The C2–C3 midpoint density in bicyclo[1.1.1]pentane from energy bounds alone

Bicyclo[1.1.1]pentane, C₅H₈, has the SMILES C1C2CC1C2, whose order numbers its heavy atoms. The conformer taken has these (x, y, z) in Å and their images under x → −x and y → −y: C1 (0, 0, 1.24), C2 (0.94, 0, 0), C3 (0, 1.07, −0.62), H on C1 (0, 0.90, 1.86), H on C2 (2.03, 0, 0), H on C3 (0, 2.06, −0.15), H on C3 (0, 1.16, −1.71). Ĥ is the Coulomb Hamiltonian of 10 electrons (28 more are frozen) in 9 orbitals: 1a₂² 3b₁² 9a₁² 5b₂² 4b₁² of Hartree–Fock (RHF) in cc-pVDZ, and the span of their 4 most occupied MP2 natural virtuals. Its rounded integrals define a finite-basis problem, not the continuum one. Energies are in mEh, with totals counted from E(RHF) = −193.919 Eh. The Fock levels are 1a₂ −453, 3b₁ −453, 9a₁ −446 (31% on H), 5b₂ −445 (31% on H), 4b₁ −433 (30% on H), 5b₁ 509 (33% on C1), 2a₂ 510, 10a₁ 578 and 6b₂ 578. Percentages are uncertified weights of orbitals on atoms (all H together) and, below, of vectors in excitations i → a of the RHF determinant (only the largest are listed).

ψ is the lowest of 1368 ¹A₁ states (in C₂v), and A is the C2–C3 midpoint density, the density of all electrons halfway between those nuclei, averaged over its C₂v images (in a₀⁻³). Operators are projected on these states. Enclose ⟨A⟩ in ψ from the concavity of the lowest energy of Ĥ + λA, using a sharp floor under the second level and these trial states, found anew at each λ in fixed orbitals: configuration interaction truncated by excitation rank. Bounds are rounded outwards. Widths are taken from the printed bounds; other table entries, intermediate steps and diagnostics use unrounded values.

As exceptions, the worked example's bounds on ⟨A⟩, its δ, each λ* and ratios quoted in the text come from the printed numbers. The Ritz bound U is rounded up, and Temple's L down.

Shell by shell, RHF gives 0.10584 (frozen electrons) + 2×0.01806 (1a₂) + 2×0.00659 (3b₁) + 2×0.00690 (9a₁) + 2×0.02080 (5b₂) + 2×0.01230 (4b₁) ≈ 0.2351. A's spectrum lies between A₋ = 0.105 and A₊ = 0.248. With ψ as a trial state, the lowest ¹A₁ level of Ĥ + λ(A − 0.235) obeys E₀(λ) ≤ E₀(0) + λ(⟨A⟩ − 0.235). So ⟨A⟩ is enclosed by a Ritz bound U ≥ E₀(0) and Temple's L = E − σ²/(β − E) ≤ E₀(±λ), where E and σ are a trial state's mean energy and spread. β is the second level (at λ = 0, 88% 4b₁ → 5b₁) rounded down, and is proved by an untimed Cholesky factorization after lifting the lowest state. λ is in mEh per a₀⁻³.

CISDT (276 functions) has U = −39.34. At λ = 2000, L = −41.513 − 42.762²/(545 + 41.513) ≈ −44.64, so ⟨A⟩ ≥ 0.235 + (−44.64 + 39.34)/2000 ≈ 0.2323. At λ = −5000, L = −43.987 − 37.876²/(619 + 43.987) ≈ −46.16, so ⟨A⟩ ≤ 0.235 + (−39.34 + 46.16)/5000 ≈ 0.2364.
λ | E | σ | β | L | ⟨A⟩
−20000 | −114.52 | 32.5 | 567 | −116.08 | ≤ 0.2389
−10000 | −59.86 | 35.0 | 613 | −61.69 | ≤ 0.2373
−5000 | −43.99 | 37.9 | 619 | −46.16 | ≤ 0.2364
−2000 | −39.62 | 39.9 | 607 | −42.09 | ≤ 0.2364
−1000 | −39.19 | 40.6 | 595 | −41.80 | ≤ 0.2375
0 | −39.34 | 41.3 | 581 | −42.10 | –
500 | −39.64 | 41.7 | 573 | −42.48 | ≥ 0.2287
1000 | −40.10 | 42.0 | 564 | −43.03 | ≥ 0.2313
2000 | −41.51 | 42.8 | 545 | −44.64 | ≥ 0.2323
5000 | −50.10 | 45.0 | 484 | −53.90 | ≥ 0.2320
10000 | −82.11 | 49.4 | 361 | −87.63 | ≥ 0.2301

Summed over excited states, the uncertified curvature −E₀″(0) is χ = 2×0.00433²/664 (39% 1a₂ → 2a₂) + 2×0.0107²/684 (28% 1a₂ → 2a₂) + 2×0.00460²/741 (40% 5b₂ → 6b₂) + 2×0.00677²/813 (29% 9a₁ → 10a₁) + … ≈ 6.12×10⁻⁷. If the uncertainty δ = U − L(0) = 2.76 and χ stayed constant, ±λ would give a width of 2δ/λ + χλ, which is least, 0.0037, at λ* = √(5.52/(6.12×10⁻⁷)) ≈ 3000. Of the actual 0.0041, rounding aside, about 50% comes from curvature, 39% from the errors of L and the rest from the error of U. Upper bounds E cannot replace L: doing so at λ = ±50 would claim [0.234537, 0.234568], and miss the true 0.234522.

For each trial space, trying round λ in a range set by λ*, the excitation gap and A's spread, and with the width in units of 0.000625, the distance from RHF's 0.235147 to the uncertified true 0.234522:
trial | dimension | ms each | δ | λ* | best λ tried | lower | upper | width
RHF | 1 | <0.1 | 99 | 18000 | 10000, −20000 | 0.213 | 0.248 | 56
CISD | 66 | 0.5 | 3.8 | 3500 | 2000, −5000 | 0.2317 | 0.2367 | 8.0
CISDT | 276 | 3 | 2.8 | 3000 | 2000, −5000 | 0.2323 | 0.2364 | 6.6
CISDTQ | 717 | 39 | 0.039 | 360 | ±500 | 0.23428 | 0.23475 | 0.75
CISDTQ5 | 1116 | 140 | 0.020 | 260 | ±200 | 0.23435 | 0.23469 | 0.54
CISDTQ56 | 1322 | 240 | 9.1×10⁻⁵ | 17 | ±20 | 0.234511 | 0.234533 | 0.035

From CISDT to CISDTQ56, δ shrinks 31000-fold and the width 190-fold. The RHF value, 0.23514697, is first excluded by CISDTQ, and CISDTQ56 proves that correlation in this space lowers ⟨A⟩ by 0.000613 to 0.000636 a₀⁻³. Of the uncertified shift, −0.000625, changes of occupation (chiefly 1a₂ −0.017, 3b₁ −0.017, 5b₁ +0.016, 2a₂ +0.016 and 10a₁ +0.012) supply −0.000634. The other 0.000009 is off-diagonal, A_pq times the density matrix, with its largest terms from 5b₂–6b₂ (2×0.00934×(−0.00365) ≈ −6.8×10⁻⁵), 1a₂–2a₂ (2×0.00312×0.0105 ≈ 6.6×10⁻⁵) and 9a₁–10a₁ (2×0.00306×(−0.00360) ≈ −2.2×10⁻⁵).